Enclosing the natural occupation numbers of 1-naphthylamine

1-Naphthylamine, C₁₀H₉N, has the SMILES Nc1cccc2ccccc12, whose order numbers its heavy atoms. It is held planar, with these (y, z) in Å: N1 (−2.10, −1.73), C2 (−0.78, −1.35), C3 (0.22, −2.32), C4 (1.58, −1.97), C5 (1.97, −0.65), C6 (0.99, 0.38), C7 (1.36, 1.75), C8 (0.41, 2.75), C9 (−0.97, 2.41), C10 (−1.36, 1.09), C11 (−0.40, 0.04), H on N1 (−2.85, −1.06), H on N1 (−2.35, −2.71). The other hydrogens lie on the outer bisectors, with C–H = 1.09 Å. Ĥ is the Coulomb Hamiltonian of 8 of its 12 valence π electrons (68 electrons in all are frozen) in 8 orbitals: π₃² π₄² π₅² π₆² of Hartree–Fock (RHF) in 6-31G, and the lowest 4 of the 5 virtual π combinations closest to the STO-3G space. Its rounded integrals define a finite-basis problem, not the continuum one. Energies are in mEh, with totals counted from E(RHF) = −438.224 Eh. The Fock levels are π₃ −426 (24% on C4), π₄ −351 (24% on C7), π₅ −317, π₆ −255 (24% on C5), π₇ 182, π₈ 215 (21% on C6), π₉ 301 (19% on C2) and π₁₀ 381. Percentages are uncertified weights of orbitals on atoms and, below, of vectors in excitations i → a of the RHF determinant (only the largest are listed).

ψ is the lowest of 1764 ¹A′ states (in Cs), and n₁ ≥ … ≥ n₈ are the eigenvalues of its spin-summed one-electron density matrix. Given sharp floors L under its energy and β under the next level, bound them from the energies E and occupations of trial states φ: the normalized Møller–Plesset wavefunctions through a given order. Bounds are rounded outwards. Widths are taken from the printed bounds; other table entries, intermediate steps and diagnostics use unrounded values.

As an exception, sums of occupations come from their rounded bounds. The margin (±) from Weyl's inequality is rounded up.

The second ¹A′ level (50% π₆ → π₈), rounded down, is β = 182. A verified Cholesky factorization of Ĥ − β plus a rank-one term proves that only ψ lies below it (this step needs the whole matrix, and is not timed below). A converged Temple bound gives L ≈ −66.032. By Eckart, the angle between φ and ψ has sin²θ ≤ (E − L)/(β − L). Half of any orbital's occupation is a probability, sin²α, and no measurement separates two states by more than their angle, so α moves by at most θ. By min–max this holds for each n_k.

Order 2 lies 3.2250 above L, so θ ≤ arcsin √(3.2250/248.032) ≈ 0.1143. Its n₅ = 0.0462 has α = 0.1525, so ψ's lies between 2 sin²(0.1525 − θ) and 2 sin²(0.1525 + θ), in [0.002, 0.140]. Its n₄ = 1.9524 has α = 1.4159, so ψ's lies between 2 sin²(1.4159 − θ) and 2 sin²(1.4159 + θ), in [1.858, 1.997]. Weyl's inequality with the trace distance gives only n₅ = 0.0462 ± 0.229, which does not even prove it positive. The last column divides by the uncertified true n₅ = 0.0733.
φ | dimension | ms to find φ | E − L | θ ≤ | true θ (uncertified) | n₄ of φ | of ψ | n₅ of φ | of ψ | width/n₅
RHF | 1 | <0.1 | 66.0 | 0.543 | 0.31 | 2 | [1.467, 2] | 0 | [0, 0.533] | 7.3
order 1 | 153 | 2 | 11.9 | 0.221 | 0.14 | 1.9727 | [1.780, 2] | 0.0260 | [0, 0.217] | 3.0
order 2 | 1195 | 4 | 3.23 | 0.115 | 0.077 | 1.9524 | [1.858, 1.997] | 0.0462 | [0.002, 0.140] | 1.9
order 3 | 1747 | 5 | 0.952 | 0.0620 | 0.042 | 1.9406 | [1.891, 1.976] | 0.0583 | [0.023, 0.108] | 1.2
order 4 | 1764 | 6 | 0.286 | 0.0340 | 0.023 | 1.9339 | [1.907, 1.956] | 0.0652 | [0.043, 0.092] | 0.67
order 6 | 1764 | 9 | 0.0253 | 0.0102 | 0.0067 | 1.9281 | [1.920, 1.936] | 0.0711 | [0.063, 0.079] | 0.22
order 8 | 1764 | 11 | 0.00208 | 0.00290 | 0.0019 | 1.9265 | [1.9242, 1.9287] | 0.0728 | [0.0706, 0.0750] | 0.060

With order 8's θ ≤ 0.00290:
occupation | φ's natural orbital | in φ | α | in ψ
n₁ | 72% π₃ | 1.9788 | 1.4676 | [1.9775, 1.9800]
n₂ | 66% π₄ | 1.9588 | 1.4267 | [1.9571, 1.9604]
n₃ | 98% π₅ | 1.9454 | 1.4048 | [1.9434, 1.9473]
n₄ | 88% π₆ | 1.9265 | 1.3778 | [1.9242, 1.9287]
n₅ | 97% π₇ | 0.0728 | 0.1920 | [0.0706, 0.0750]
n₆ | 97% π₈ | 0.0557 | 0.1677 | [0.0538, 0.0577]
n₇ | 95% π₉ | 0.0403 | 0.1423 | [0.0386, 0.0419]
n₈ | 94% π₁₀ | 0.0218 | 0.1047 | [0.0206, 0.0231]

The weak occupations, from n₅ on, add up to [0.183, 0.198], while 8 less the others gives [0.183, 0.198]. Between 0.02 and 1.98, a common rule for choosing active orbitals, lie n₂ to n₈, and n₁ remains undecided. Lowering L by 0.1 would widen n₅ to [0.058, 0.089], by 1 to [0.032, 0.128] and by 10 to [0, 0.290].